Ground-state bootstrap of a Kerr oscillator with one- and two-photon driving

A bosonic mode a has, with no cut-off on the number of quanta,
  H = 0.25a†³a³ − 0.5a†²a² − 3a†a − (a† + a) + 0.25(a†² + a²).
Bound its lowest eigenvalue E₀ on both sides.

Bounds, including derived ones, are rounded outwards (lower ones down, upper ones up). Widths and growth factors come from the printed numbers.

Means are taken in a ground state, averaged over complex conjugation, so they are real. The equation of motion is
  [a, H] = 0.75a†²a³ − a†a² + 0.5a† − 3a − 1
For y(m, n) = ⟨a†ᵐaⁿ⟩, stationarity is the recursion
  0.75(m − n) y(m + 2, n + 2) + 0.25(m − n)(3m + 3n − 7) y(m + 1, n + 1) − 0.5n y(m + 1, n − 1) + 0.25(m − n)(m² + mn + n² − 5m − 5n − 8) y(m, n) + 0.5m y(m − 1, n + 1) + n y(m, n − 1) − m y(m − 1, n) − 0.25n(n − 1) y(m, n − 2) + 0.25m(m − 1) y(m − 2, n) = 0
Some of its first cases, as ⟨[O, H]⟩ = 0, are
  O = a: 0.75⟨a†²a³⟩ − ⟨a†a²⟩ − 2.5⟨a⟩ − 1 = 0
  O = a²: 1.5⟨a†²a⁴⟩ − 0.5⟨a†a³⟩ − 7⟨a²⟩ + ⟨a†a⟩ − 2⟨a⟩ + 0.5 = 0
  O = a†a²: 0.75⟨a†³a⁴⟩ + 0.5⟨a†²a³⟩ − 0.5⟨a³⟩ − 3⟨a†a²⟩ + ⟨a²⟩ − 2⟨a†a⟩ + 0.5⟨a⟩ = 0
  O = a³: 2.25⟨a†²a⁵⟩ + 1.5⟨a†a⁴⟩ − 10.5⟨a³⟩ + 1.5⟨a†a²⟩ − 3⟨a²⟩ + 1.5⟨a⟩ = 0
No operator lowers the ground energy, so ⟨O†[H, O]⟩ ≥ 0:
  O = a: −0.75⟨a†³a³⟩ + ⟨a†²a²⟩ − 0.5⟨a²⟩ + 3⟨a†a⟩ + ⟨a⟩ ≥ 0
  O = a†: 0.75⟨a†³a³⟩ + 1.25⟨a†²a²⟩ + 0.5⟨a²⟩ − 5⟨a†a⟩ − ⟨a⟩ − 3 ≥ 0
  O = a†a: −⟨a²⟩ + ⟨a⟩ ≥ 0
  O = a²: −1.5⟨a†⁴a⁴⟩ + 0.5⟨a†³a³⟩ − ⟨a†a³⟩ + 7⟨a†²a²⟩ + 2⟨a†a²⟩ − 0.5⟨a²⟩ ≥ 0
  O = a†²: 1.5⟨a†⁴a⁴⟩ + 11.5⟨a†³a³⟩ + ⟨a†a³⟩ + 8⟨a†²a²⟩ − 2⟨a†a²⟩ + 2.5⟨a²⟩ − 31⟨a†a⟩ − 4⟨a⟩ − 14 ≥ 0

For a short certificate, H equals −15.4 + v†Gv, where the positive pivots of G's Gaussian elimination show that it is a sum of squares:
  v = (a†a², a†a, a, a†, 1), G = [0.25, 0, −0.762, 0, −0.131; 0, 0.774, 0.113, 0.018, −3.31; −0.762, 0.113, 2.624, 0.25, −0.54; 0, 0.018, 0.25, 0.222, −0.478; −0.131, −3.31, −0.54, −0.478, 15.178], pivots ≈ 0.25, 0.77, 0.28, 0.0068, 0.22
So E₀ ≥ −15.4.

By themselves, squares O†O with O above degree 3 add nothing, since their leading terms can't cancel. They count in the rows that impose both ⟨O†O⟩ ≥ 0 and ⟨O†[H, O]⟩ ≥ 0. The table has the least and greatest ⟨H⟩ that the constraints allow, for all O up to a degree, from exactly checked semidefinite duals. The width between them is relative to 4.66, the best upper bound's gain over the best coherent state, whose energy is about −9.259.

constraints | free moments | lower | upper | width | seconds
squares only | 15 | −13.939 | none | — | 0.01
both, degree 3 | 17 | −13.937 | −12.68 | 0.27 | 0.04
both, degree 4 | 22 | −13.9213 | −13.74 | 0.039 | 0.07
both, degree 5 | 27 | −13.91874 | −13.905 | 0.0029 | 0.1
both, degree 6 | 32 | −13.91792279 | −13.91792278 | 2.1×10⁻⁹ | 0.4

A trial state with 70 oscillator states gives E₀ ≤ −13.91792278. With constraints left out at degree 5, each bound's distance from the opposite end of the best interval, [−13.91792279, −13.91792278], grows by the factor in brackets:

restriction | lower | upper
O above degree 3 only annihilates | −13.9224 (×5.5) | −12.79 (×87)
O above degree 3 has at most one creation operator | −13.9204 (×3.0) | −13.52 (×31)
⟨O†[H, O]⟩ ≥ 0 only to degree 4, stationarity kept | −13.91874 (×1.0) | −13.890 (×2.2)
⟨O†O⟩ only to degree 4 | −13.91875 (×1.0) | −13.899 (×1.5)

With ⟨H⟩ at most the trial state's energy, the constraints bound other means, beside uncertified values.

mean of | certified at degree 5 | an optimum with squares only
a†a | [4.003, 4.015] | 4.01
a†²a² | [12.315, 12.398] | 12.37
a† + a | [2.5996, 2.6046] | 2.58
a†² + a² | [0.6680, 0.6711] | 0.60

The best coherent state, rounded to a = 1 − 1.4i, gives E₀ ≤ −9.257. On the Fock states |3⟩, |4⟩, |5⟩, |6⟩, |7⟩,
  H = [−10.5, −2, 0.5√5, 0, 0; −2, −12, −√5, 0.25√30, 0; 0.5√5, −√5, −10, −√6, 0.25√42; 0, 0.25√30, −√6, −3, −√7; 0, 0, 0.25√42, −√7, 10.5],
and the vector (0.44, 1, 0.44, −0.04, −0.03) gives E₀ ≤ −13.9105. The ratio ⟨a†²a²⟩/⟨a†a⟩² is in [0.7639, 0.7738], so the number distribution is narrower than Poisson's.